A ground-state mean from energy bounds: a compass model in a field on an infinite decorated chain of four sites per cell

Each site has a spin ½ with Pauli matrices X, Y, Z, and a string is a product of these. H is the sum of h over all shifts of the site numbers by multiples of 4. Its ground-state energy is e₀ for each copy of h. Enclose ⟨O⟩ in any ground state that those shifts leave unchanged, for
  (a) h = −X₁X₄ − Y₂Y₄ − Z₃Z₄ − 3X₄X₆ − Z₁ − 2Z₂ − Z₃ − Z₄
    O = Z₁ + Z₂ + Z₃ + Z₄
  (b) h = Y₁Y₄ − 2X₂X₄ + X₃X₄ − 2Z₄Z₆ − Z₁ − 2Z₂ − Z₃ − 2Z₄
    O = Z₄Z₆
  (c) h = −2Z₁Z₄ − X₂X₄ − 2X₃X₄ − 2Y₄Y₆ − X₁ − 2X₂ − X₃ − X₄
    O = Z₁Z₄

Bounds are rounded outwards (lower ones down, upper ones up). Percentages come from the rounded numbers as printed.

(a) For an upper bound, take these blocks side by side (unnormalized, with Z = 1 on ↑), repeated every four sites:
  6|↑↑↑⟩ + 2|↑↓↓⟩ + |↓↑↓⟩ + |↓↓↑⟩ on sites 1, 4 and 6, with ⟨Z₁⟩ = 19/21, ⟨Y₄⟩ = ⟨Y₆⟩ = 0, ⟨Z₄⟩ = ⟨Z₆⟩ = 16/21, ⟨X₁X₄⟩ = 8/21, ⟨X₄X₆⟩ = 13/21
  |↑⟩ on site 3, with ⟨Z₃⟩ = 1
A term's mean is the product of its parts' means in the blocks. This gives ⟨h⟩ = −8/21 − 16/21 − 3·(13/21) − 19/21 − 2·(16/21) − 1 − 16/21 = −151/21 ≤ −7.1904.

From here on, consider only states that H's shifts leave unchanged, so that a string and its shifts have the same mean. If K = h + λO has ⟨K⟩ ≥ L in every such state, then in a ground state λ⟨O⟩ is at least L minus the trial energy.

For λ = 1, K = −X₁X₄ − Y₂Y₄ − Z₃Z₄ − 3X₄X₆ − Z₂. On any set of mutually anticommuting strings P, Σ⟨P⟩² ≤ 1, because the operator Σ⟨P⟩P has the mean Σ⟨P⟩² and squares to that same number. These inequalities can be added with weights. The weighted sets
  1 × {X₁X₄, Y₂Y₄, Z₃Z₄}
  1 × {Y₂Y₄, Z₃Z₄, X₄X₆}
  2 × {X₄X₆, Y₆Y₈, Z₆}
add up to ⟨X₁X₄⟩² + 4⟨Y₂Y₄⟩² + 2⟨Z₃Z₄⟩² + 3⟨X₄X₆⟩² + 2⟨Z₂⟩² ≤ 4. By Cauchy–Schwarz, with each squared coupling divided by its coefficient in that sum,
  ⟨K⟩² ≤ 4·(1 + 1/4 + 1/2 + 9/3 + 1/2) = 21,
so ⟨O⟩ ≥ (−√21 + 7.1904) ≥ 2.607.

For λ = −2, K = −X₁X₄ − Y₂Y₄ − Z₃Z₄ − 3X₄X₆ − 3Z₁ − 4Z₂ − 3Z₃ − 3Z₄. The weighted sets
  3 × {Z₃}
  3 × {X₁X₄, Z₁}
  1 × {Y₂Y₄, Z₃Z₄, X₄X₆}
  3 × {Y₂Y₄, X₄X₆, Z₄}
  4 × {X₄X₆, Y₆Y₈, Z₆}
add up to 3⟨X₁X₄⟩² + 8⟨Y₂Y₄⟩² + ⟨Z₃Z₄⟩² + 8⟨X₄X₆⟩² + 3⟨Z₁⟩² + 4⟨Z₂⟩² + 3⟨Z₃⟩² + 3⟨Z₄⟩² ≤ 14. By Cauchy–Schwarz,
  ⟨K⟩² ≤ 14·(1/3 + 1/8 + 1 + 9/8 + 9/3 + 16/4 + 9/3 + 9/3) = 1309/6,
so ⟨O⟩ ≤ (√(1309/6) − 7.1904)/2 ≤ 3.791.

Hence 2.607 ≤ ⟨O⟩ ≤ 3.791, which is 15% of [−4, 4]. Numerically (uncertified, on a ring of 12 sites) ⟨O⟩ ≈ 3.417.

(b) For an upper bound, start from the state with Z₁ = Z₂ = Z₃ = Z₄ = 1, repeated every four sites. With c = cos θ and s = sin θ, U = exp(iθG/2) has U†PU = cP + i·sPG if P anticommutes with G. Apply U, with all its repeats, in turn for
  G = Y₂X₄, c₁ = 24/25, s₁ = −7/25
  G = Y₃X₄, c₂ = 40/41, s₂ = 9/41
  G = Y₁X₄, c₃ = 40/41, s₃ = −9/41
Only products of the fixed strings have nonzero means in the starting state, so ⟨Y₁Y₄⟩ = c₁c₂s₃ = −1728/8405, ⟨X₂X₄⟩ = −s₁ = 7/25, ⟨X₃X₄⟩ = −s₂ = −9/41, ⟨Z₄Z₆⟩ = c₁²c₂c₃ = 36864/42025, ⟨Z₁⟩ = c₃ = 40/41, ⟨Z₂⟩ = c₁ = 24/25, ⟨Z₃⟩ = c₂ = 40/41, ⟨Z₄⟩ = c₁c₂c₃ = 1536/1681. This gives ⟨h⟩ = −1728/8405 − 2·(7/25) − 9/41 − 2·(36864/42025) − 40/41 − 2·(24/25) − 40/41 − 2·(1536/1681) ≤ −8.4381.

For λ = 2, K = Y₁Y₄ − 2X₂X₄ + X₃X₄ − Z₁ − 2Z₂ − Z₃ − 2Z₄. The weighted sets
  4 × {X₂X₄, Z₂}
  2 × {X₃X₄, Z₃}
  2 × {Y₁Y₄, Z₁}
  3 × {Y₁Y₄, X₂X₄, Z₄}
  1 × {Y₁Y₄, X₃X₄, Z₄}
add up to 6⟨Y₁Y₄⟩² + 7⟨X₂X₄⟩² + 3⟨X₃X₄⟩² + 2⟨Z₁⟩² + 4⟨Z₂⟩² + 2⟨Z₃⟩² + 4⟨Z₄⟩² ≤ 12. By Cauchy–Schwarz,
  ⟨K⟩² ≤ 12·(1/6 + 4/7 + 1/3 + 1/2 + 4/4 + 1/2 + 4/4) = 342/7,
so ⟨O⟩ ≥ (−√(342/7) + 8.4381)/2 ≥ 0.724.

From above we keep the trivial ⟨O⟩ ≤ 1.

Hence 0.724 ≤ ⟨O⟩ ≤ 1.000, which is 14% of [−1, 1]. Numerically ⟨O⟩ ≈ 0.899.

(c) For an upper bound, start from the state with X₁ = X₂ = X₃ = X₄ = 1, repeated every four sites. Apply U, with all its repeats, in turn for
  G = Y₁Z₄, c₁ = 12/13, s₁ = 5/13
  G = Y₄Z₆, c₂ = 24/25, s₂ = −7/25
Then ⟨Z₁Z₄⟩ = s₁c₂ = 24/65, ⟨X₂X₄⟩ = c₁c₂² = 6912/8125, ⟨X₃X₄⟩ = ⟨X₄⟩ = c₁c₂ = 288/325, ⟨Y₄Y₆⟩ = −s₂ = 7/25, ⟨X₁⟩ = c₁ = 12/13, ⟨X₂⟩ = c₂ = 24/25, ⟨X₃⟩ = 1. This gives ⟨h⟩ = −2·(24/65) − 6912/8125 − 2·(288/325) − 2·(7/25) − 12/13 − 2·(24/25) − 1 − 288/325 ≤ −8.6507.

For λ = 1, K = −Z₁Z₄ − X₂X₄ − 2X₃X₄ − 2Y₄Y₆ − X₁ − 2X₂ − X₃ − X₄. The weighted sets
  1 × {X₃}
  1 × {Z₁Z₄, X₁}
  1 × {Z₁Z₄, X₂X₄, Y₄Y₆}
  2 × {Z₁Z₄, X₃X₄, Y₄Y₆}
  1 × {Z₁Z₄, Y₄Y₆, X₄}
  2 × {Y₄Y₆, X₆}
add up to 5⟨Z₁Z₄⟩² + ⟨X₂X₄⟩² + 2⟨X₃X₄⟩² + 6⟨Y₄Y₆⟩² + ⟨X₁⟩² + 2⟨X₂⟩² + ⟨X₃⟩² + ⟨X₄⟩² ≤ 8. By Cauchy–Schwarz,
  ⟨K⟩² ≤ 8·(1/5 + 1 + 4/2 + 4/6 + 1 + 4/2 + 1 + 1) = 1064/15,
so ⟨O⟩ ≥ (−√(1064/15) + 8.6507) ≥ 0.228.

For λ = −1, K = −3Z₁Z₄ − X₂X₄ − 2X₃X₄ − 2Y₄Y₆ − X₁ − 2X₂ − X₃ − X₄. The weighted sets
  3 × {X₃}
  4 × {Z₁Z₄, X₁}
  4 × {Z₁Z₄, X₂X₄, Y₄Y₆}
  8 × {Z₁Z₄, X₃X₄, Y₄Y₆}
  4 × {Z₁Z₄, Y₄Y₆, X₄}
  7 × {Y₄Y₆, X₆}
add up to 20⟨Z₁Z₄⟩² + 4⟨X₂X₄⟩² + 8⟨X₃X₄⟩² + 23⟨Y₄Y₆⟩² + 4⟨X₁⟩² + 7⟨X₂⟩² + 3⟨X₃⟩² + 4⟨X₄⟩² ≤ 30. By Cauchy–Schwarz,
  ⟨K⟩² ≤ 30·(9/20 + 1/4 + 4/8 + 4/23 + 1/4 + 4/7 + 1/3 + 1/4) = 13421/161,
so ⟨O⟩ ≤ (√(13421/161) − 8.6507) ≤ 0.480.

Hence 0.228 ≤ ⟨O⟩ ≤ 0.480, which is 13% of [−1, 1]. Numerically ⟨O⟩ ≈ 0.359.